Order of two Bloch levels at Γ in a hexagonal lattice with space group P6₃mc

A particle in the infinite continuum has H = −∇² + V, with

V = −0.2 C₁ + 0.2 C₂
C₁ = [sin x − sin y − sin(x − y)] cos z
C₂ = sin 2z

The coordinates are the phases bᵢ·r of the cell's reciprocal basis, so ∇² = ∂x² + ∂x∂y + ∂y² + 0.5∂z², with energies in units of ħ²b₁²/2m. Reciprocal vectors G = (h, j, l) have integer entries, and |G|² = h² + hj + j² + 0.5l².

At Bloch vector k = (0, 0, 0), sector A is even under (x, y, z) → (−x, −x + y, z + π) and (−y, −x, z). Sector B is even under (y, x, z + π), and odd under (−y, −x, z). Bound their lowest levels, E_A and E_B, and Δ = E_B − E_A.

Bounds and percentage ranges are rounded outwards (lower limits down, upper ones up), and each term in a sum's upper bound is rounded up. Percentages, and bounds on Δ for this V, come from the printed numbers.

Term by term V ≥ −(0.2×3 + 0.2×1) = −0.8, and subdividing the cell proves V ≥ v = −0.625.

Sector A has symmetrized waves of kinetic energy 0, 1, 1.5, …, of which three are needed.

function | kinetic energy t | mean square
f₁ = 1 | 0 | 1
f₂ = [sin x − sin y − sin(x − y)] cos z | 1.5 | 3/4
f₃ = sin 2z | 2 | 1/2

C₁f₁ = f₂
C₂f₁ = f₃
Vf₁ = −0.2 f₂ + 0.2 f₃

So f₁ has energy θ = 0, and squared couplings (after normalization) w₂ = 0.2²×(3/4) = 0.03 and w₃ = 0.2²/2 = 0.02. W = V − v is nonnegative with mean 0.625 in f₁, so Cauchy–Schwarz gives W ≥ |Wf₁⟩⟨Wf₁|/⟨f₁, Wf₁⟩ (Aronszajn). This rank-one term lifts the lowest level of −∇² + v from −0.625 to at least E, for any E between that and the next level, 0.375, at which Σ w/(t + v − E) ≤ 0.625²/(E + 0.625) − 0.625. At E = −0.044 the left side is 0.03/0.919 + 0.02/1.419 ≤ 0.0327 + 0.0141 = 0.0468 and the right is at least 0.0473, so E_A ≥ −0.044. V averages 0 in f₂, so f₁ + u f₂ has energy (−0.3 u + 1.125 u²)/(1 + 0.75 u²), and u = 0.13 gives E_A ≤ −0.019.

Sector B starts at t = 1, 1.5, 1.5, …, of which five are needed.

function | t | mean square
g₁ = sin x + sin y | 1 | 1
g₂ = cos x cos z − cos y cos z | 1.5 | 1/2
g₃ = sin x sin 2z + sin y sin 2z | 3 | 1/2
g₄ = cos(2x − y) cos z − cos(x − 2y) cos z | 3.5 | 1/2
g₅ = cos 2x cos z − cos 2y cos z | 4.5 | 1/2

C₁g₁ = (1/2) g₂ + (1/2) g₄ − (1/2) g₅
C₂g₁ = g₃
Vg₁ = −0.1 g₂ + 0.2 g₃ − 0.1 g₄ + 0.1 g₅

Here θ = 1, and w₂ = 0.1²/2 = 0.005, w₃ = 0.2²/2 = 0.02, w₄ = 0.1²/2 = 0.005 and w₅ = 0.1²/2 = 0.005. Now W has mean 0.625, and E = 0.84 lies between 0.375 and 0.875. The sum is 0.005/0.035 + 0.02/1.535 + 0.005/2.035 + 0.005/3.035 ≤ 0.143 + 0.014 + 0.003 + 0.002 = 0.162, against 0.625²/0.465 − 0.625 ≥ 0.215, so E_B ≥ 0.84. V averages 0 in g₂, so g₁ + u g₂ has energy (1 − 0.1 u + 0.75 u²)/(1 + 0.5 u²), and u = 0.2 gives E_B ≤ 1.00.

So far 0.859 ≤ Δ ≤ 1.044, which already puts A lower. Now let P project on a sector's n functions of least kinetic energy, listed above or not. Ritz's upper bound ignores the rest. Schur's lower bound keeps the couplings to them, but lowers V to −0.625 among them. Aronszajn's lowers W = V + 0.625 ≥ 0 to WP(PWP)⁻¹PW, and also bounds the second level, which Temple's inequality needs.

sector | n | Ritz (upper) | Schur | Aronszajn | Temple | (upper − best lower)/splitting | time
A | 1 | 0.000 | −0.047 | −0.044 | −0.134 | 4.4% | 5 ms
A | 4 | −0.020 | −0.035 | −0.035 | −0.042 | 1.5% | 5 ms
A | 9 | −0.03020 | −0.03036 | −0.03036 | −0.03093 | 0.016% | 4 ms
A | 21 | −0.0303359 | −0.0303430 | −0.0303429 | −0.0303888 | 0.00070% | 6 ms
B | 1 | 1.00 | 0.84 | 0.84 | no bound | 16% | 4 ms
B | 3 | 0.990 | 0.970 | 0.971 | 0.913 | 1.9% | 3 ms
B | 7 | 0.9798 | 0.9751 | 0.9752 | 0.9538 | 0.46% | 3 ms
B | 16 | 0.97626 | 0.97613 | 0.97613 | 0.97500 | 0.013% | 4 ms
B | 42 | 0.97614883 | 0.97614859 | 0.97614859 | 0.97614349 | 2.4×10⁻⁵% | 7 ms

Hence 1.00648449 ≤ Δ ≤ 1.00649173, and A is lower. Among all the levels at this k (uncertified), E_A is band 1 and E_B is shared by bands 7 and 8.

First-order perturbation theory gives Δ = 1. Second order gives 0 − 0.03/1.5 − 0.02/2 ≈ −0.03000 for A, which is provably too high, by 0.033% to 0.035% of |Δ|. For B it gives 1 − 0.005/0.5 − 0.02/2 − 0.005/2.5 − 0.005/3.5 ≈ 0.97657, which is provably too high, by about 0.042% of |Δ|.

With λV in place of V, the two unrounded second-order sums predict Δ ≈ 1 + 0.006571 λ².

λ | predicted | certified Δ
−1 | 1.01 | [1.00, 1.01]
0.25 | 1.00 | [1.00, 1.01]
0.5 | 1.00 | [1.00, 1.01]
1 | 1.01 | [1.00, 1.01]
2 | 1.03 | [1.02, 1.03]
4 | 1.11 | [1.11, 1.12]